A relativistic kinetic energy with a linear-plus-cubic potential in three dimensions

(a) A particle in three dimensions has H = √(p² + M²) + V with M = 0 and V = r³/4 + 2r (ħ = c = 1). Enclose its lowest energy E₀ with angular momentum ℓ = 3.
(b) As in (a), with V = 4r³ + 2r.
(c) As in (a), with V = 9r³ + 2r.

Bounds are rounded outwards (lower ones down, upper ones up), and Kato's constant is rounded down. Gaps and percentages come from the rounded numbers as printed.

(a) Writing ψ = r³Yf(r), with Y a spherical harmonic, makes f a radial function in 9 dimensions, on which |p| acts as it does there. As e^(−t|p|) preserves positivity, Barta's |p| ≥ (|p|φ)/φ holds for φ > 0. On the Poisson kernel b(b² + r²)^(−5), and on its integral over b, |p| acts as −∂/∂b.

Kato's inequality has the constant 9π/8 > 7/2 here, so |p| ≥ (7/2)/r. With U = V + (7/2)/r,
  r(U − 17/3) = r⁴/4 + 2r² − 17r/3 + 7/2 = (r − 1)²(r²/4 + r/2 + 17/12) + (4/3)(r − 5/4)² ≥ 0
so E₀ ≥ 17/3 > 5.666.

φ = (49/36 + r²)^(−4) gives |p| ≥ (28/3)/(49/36 + r²). With U = V + (28/3)/(49/36 + r²),
  (36r² + 49)(U − 92/15) = 9r⁵ + 337r³/4 − 1104r²/5 + 98r + 532/15 = (r − 7/6)²(9r³ + 21r² + 121r + 339/20) + 16(r − 7/8)² + 77r/90 + 7/48 ≥ 0
so E₀ ≥ 92/15 > 6.133.

φ = (16/9 + r²)^(−5) gives |p| ≥ (12 − 3r²/4)/(16/9 + r²). With U = V + (12 − 3r²/4)/(16/9 + r²),
  (9r² + 16)(U − 249/40) = 9r⁵/4 + 22r³ − 2511r²/40 + 32r + 42/5 = (r − 6/5)²(9r³/4 + 27r²/5 + 793r/25 + 129821/29250) + (5329/4680)(r − 2424/1825)² ≥ 0
so E₀ ≥ 249/40 = 6.225.

Upper bound. The state f = e^(−a²r²/2) has ⟨H⟩ = 128a/(35√π) + 32/(7√π·a³) + 256/(35√π·a). That is least near a = 1.78, and a = 2 gives E₀ ≤ 256/(35√π) + 4/(7√π) + 128/(35√π) = 404/(35√π) < 6.513.

So 6.225 ≤ E₀ ≤ 6.513, a gap of 4.5% of the height above M + min V (6.44). Numerically (uncertified) E₀ ≈ 6.4378. On the same scale the lower bounds 5.666, 6.133 and 6.225 miss it by 12%, 4.7% and 3.3%, and the upper by 1.2%.

(b) Kato's inequality has the constant 9π/8 > 7/2 here, so |p| ≥ (7/2)/r. With U = V + (7/2)/r,
  r(U − 194/25) = 4r⁴ + 2r² − 194r/25 + 7/2 = 4(r² − 9/20)² + (28/5)(r − 97/140)² + 3/1750 ≥ 0
so E₀ ≥ 194/25 = 7.76.

φ = (9/16 + r²)^(−4) gives |p| ≥ 6/(9/16 + r²). With U = V + 6/(9/16 + r²),
  (16r² + 9)(U − 101/12) = 64r⁵ + 68r³ − 404r²/3 + 18r + 81/4 = r(r − 2/3)²(64r² + 256r/3 + 460/3) + (860/27)(r − 677/860)² + 2969/5805 ≥ 0
so E₀ ≥ 101/12 > 8.41.

φ = (81/100 + r²)^(−5) gives |p| ≥ (81/10 − 10r²/9)/(81/100 + r²). With U = V + (81/10 − 10r²/9)/(81/100 + r²),
  (100r² + 81)(U − 214/25) = 400r⁵ + 524r³ − 8704r²/9 + 162r + 2916/25 = r(r − 2/3)²(400r² + 1600r/3 + 3172/3) + (5552/27)(r − 3/4)² + 14r/27 + 73/75 ≥ 0
so E₀ ≥ 214/25 = 8.56.

Upper bound. The state f = e^(−a²r²/2) has ⟨H⟩ = 128a/(35√π) + 512/(7√π·a³) + 256/(35√π·a). That is least near a = 2.97, and a = 3 gives E₀ ≤ 384/(35√π) + 512/(189√π) + 256/(105√π) = 2176/(135√π) < 9.10.

So 8.56 ≤ E₀ ≤ 9.10, a gap of 5.9% of the height above M + min V (9.09). Numerically (uncertified) E₀ ≈ 9.090. On the same scale the lower bounds 7.76, 8.41 and 8.56 miss it by 15%, 7.5% and 5.8%, and the upper by 0.11%.

(c) Kato's inequality has the constant 9π/8 > 7/2 here, so |p| ≥ (7/2)/r. With U = V + (7/2)/r,
  r(U − 134/15) = 9r⁴ + 2r² − 134r/15 + 7/2 = 9(r² − 1/3)² + 8(r − 67/120)² + 11/1800 ≥ 0
so E₀ ≥ 134/15 > 8.93.

φ = (49/144 + r²)^(−4) gives |p| ≥ (14/3)/(49/144 + r²). With U = V + (14/3)/(49/144 + r²),
  (144r² + 49)(U − 39/4) = 1296r⁵ + 729r³ − 1404r² + 98r + 777/4 = (r − 7/12)²(1296r³ + 1512r² + 2052r + 20945/54) + (2366/27)(r − 263/312)² ≥ 0
so E₀ ≥ 39/4 = 9.75.

φ = (4/9 + r²)^(−5) gives |p| ≥ (6 − 3r²/2)/(4/9 + r²). With U = V + (6 − 3r²/2)/(4/9 + r²),
  (9r² + 4)(U − 79/8) = 81r⁵ + 54r³ − 819r²/8 + 8r + 29/2 = r(r − 3/5)²(81r² + 486r/5 + 3537/25) + (32409/1000)(r − 2/3)² + 349r/1250 + 12/125 ≥ 0
so E₀ ≥ 79/8 > 9.87.

Upper bound. The state f = e^(−a²r²/2) has ⟨H⟩ = 128a/(35√π) + 1152/(7√π·a³) + 256/(35√π·a). That is least near a = 3.56, and a = 7/2 gives E₀ ≤ 64/(5√π) + 9216/(2401√π) + 512/(245√π) = 224832/(12005√π) < 10.57.

So 9.87 ≤ E₀ ≤ 10.57, a gap of 6.6% of the height above M + min V (10.6). Numerically (uncertified) E₀ ≈ 10.561. On the same scale the lower bounds 8.93, 9.75 and 9.87 miss it by 15%, 7.7% and 6.5%, and the upper by under 0.1%.